Three different atoms in a one-dimensional trap

Atoms A, B and C of masses 1, 6 and 1 move on a continuous line, each in a harmonic trap with ħ = ω = 1. Pairs repel by gδ(x − x′), with g(AB) = 10, g(AC) = 1 and g(BC) = 3. E is the lowest level of odd parity of the internal motion, without the centre of mass's ½.

Bounds are rounded outwards (lower ones down, upper ones up). Gaps come from the printed numbers.

In mass-scaled coordinates this is a plane oscillator, where a pair of reduced mass μ makes a δ line of strength γ = g√μ: 10√(6/7) = 9.2582 for AB, 1√(1/2) = 0.70711 for AC and 3√(6/7) = 2.7775 for BC. Each ordering fills a wedge of angle φ, with cos²φ = (6/7) × (1/2)/1² = 3/7 (49.11°) for BAC, cos²φ = (6/7) × (6/7)/6² = 1/49 (81.79°) for ABC and cos²φ = (1/2) × (6/7)/1² = 3/7 (49.11°) for ACB. Free levels are 2, 2, 4, 4, 4, 4, 6, 6, …, and hard cores on all three pairs give 1 + 180°/81.79° in ABC, so 2 ≤ E ≤ 3.201.

In the free states with (1, 0) and (0, 1) quanta along and across AB, √π V = 9.2582 × [[1, 0], [0, 0]] + 0.70711 × [[3/7, 0.4949], [0.4949, 4/7]] + 2.7775 × [[1/49, −0.1414], [−0.1414, 48/49]] ≈ [[9.618, −0.043], [−0.043, 3.125]], with eigenvalues 3.125 and 9.618, so first order estimates 2 + 3.125/√π = 3.763, beyond even the hard-core value.

Weinstein weakens each line by letting it act on only n Hermite modes. With G their free resolvent, each negative eigenvalue of 1/γ + G(ε) is a level lifted above ε. Take ε = 2.86 and the mode x exp(−x²/2), which leaves 1.36 for the motion across. On one line G = Γ(−0.43)/2Γ(0.07) = −0.1319. Between lines whose directions differ by θ, √π G = Σⱼ C(2j, j) 4⁻ʲ cos²ʲ⁻¹θ (cos²θ − 2j sin²θ)/(2j + 2 − ε):
AB and AC, θ = 49.11°: √(3/7) × [−1/0.86 − (5/14)/1.14 − (117/392)/3.14 − (135/784)/5.14 − 0.0892/7.14 + …], so the whole series gives G = −0.6002
AB and BC, θ = 81.79°: √(1/49) × [−1/0.86 − (95/98)/1.14 − (573/19208)/3.14 − 0.000762/5.14 − 1.82×10⁻⁵/7.14 + …], so G = −0.1630
AC and BC, θ = 180° − 49.11°: −√(3/7) × [−1/0.86 − (5/14)/1.14 − (117/392)/3.14 − (135/784)/5.14 − 0.0892/7.14 + …], so G = 0.6002.
On AB, AC and BC, 1/γ + G = [[0.1080 − 0.1319, −0.6002, −0.1630], [−0.6002, 1.4142 − 0.1319, 0.6002], [−0.1630, 0.6002, 0.3600 − 0.1319]], with eigenvalues −0.273, −0.0058 and 1.77. Of two free levels under 2.86, none can stay, so E ≥ 2.86. At 2.91, [[0.025, −0.583, −0.161], [−0.583, 1.332, 0.583], [−0.161, 0.583, 0.277]] lifts one of two, too few.

Rayleigh–Ritz with polynomials in each wedge's polar coordinates gives upper bounds. Gaps are relative to the shift from 2, about 0.873.
n | trial functions | lower | upper | gap | time
1 | 6 | 2.86 | 3.11 | 29% | 0.13 s
2 | 18 | 2.8725 | 2.8771 | 0.53% | 0.16 s
4 | 60 | 2.873182 | 2.873276 | 0.011% | 0.19 s
8 | 126 | 2.873258 | 2.873272 | 0.0016% | 0.27 s
16 | 270 | 2.8732692 | 2.8732716 | 0.00027% | 0.57 s
32 | 432 | 2.87327111 | 2.87327151 | 4.6×10⁻⁵% | 1.4 s
So 2.87327111 ≤ E ≤ 2.87327151. Eight modes give 2.134 without AB (whose trial ⟨V⟩ is 0.015), 2.606 without AC (whose trial ⟨V⟩ is 0.076) and 2.144 without BC (whose trial ⟨V⟩ is 0.260).

The same methods enclose the other low levels of this symmetry.
level | free | bounds (lower at n = 8) | all cores hard
second | 2 | [3.148784, 3.148829] | 1 + 180°/49.11° ≈ 4.665 in BAC
third | 4 | [4.420812, 4.420815] | 1 + 180°/49.11° ≈ 4.665 in ACB
fourth | 4 | [4.809255, 4.809307] | 3 + 180°/81.79° ≈ 5.201 in ABC
fifth | 4 | [5.075569, 5.075641] | 1 + 360°/81.79° ≈ 5.402 in ABC
sixth | 4 | [5.105028, 5.105119] | 3 + 180°/49.11° ≈ 6.665 in BAC

Scaling all couplings:
g(AB), g(AC), g(BC) | lower at n = 16 | upper
1, 0.1, 0.3 | 2.1618308 | 2.1618309
5, 0.5, 1.5 | 2.5994232 | 2.5994245
20, 2, 6 | 3.0473393 | 3.0473423
100, 10, 30 | 3.1710521 | 3.1710571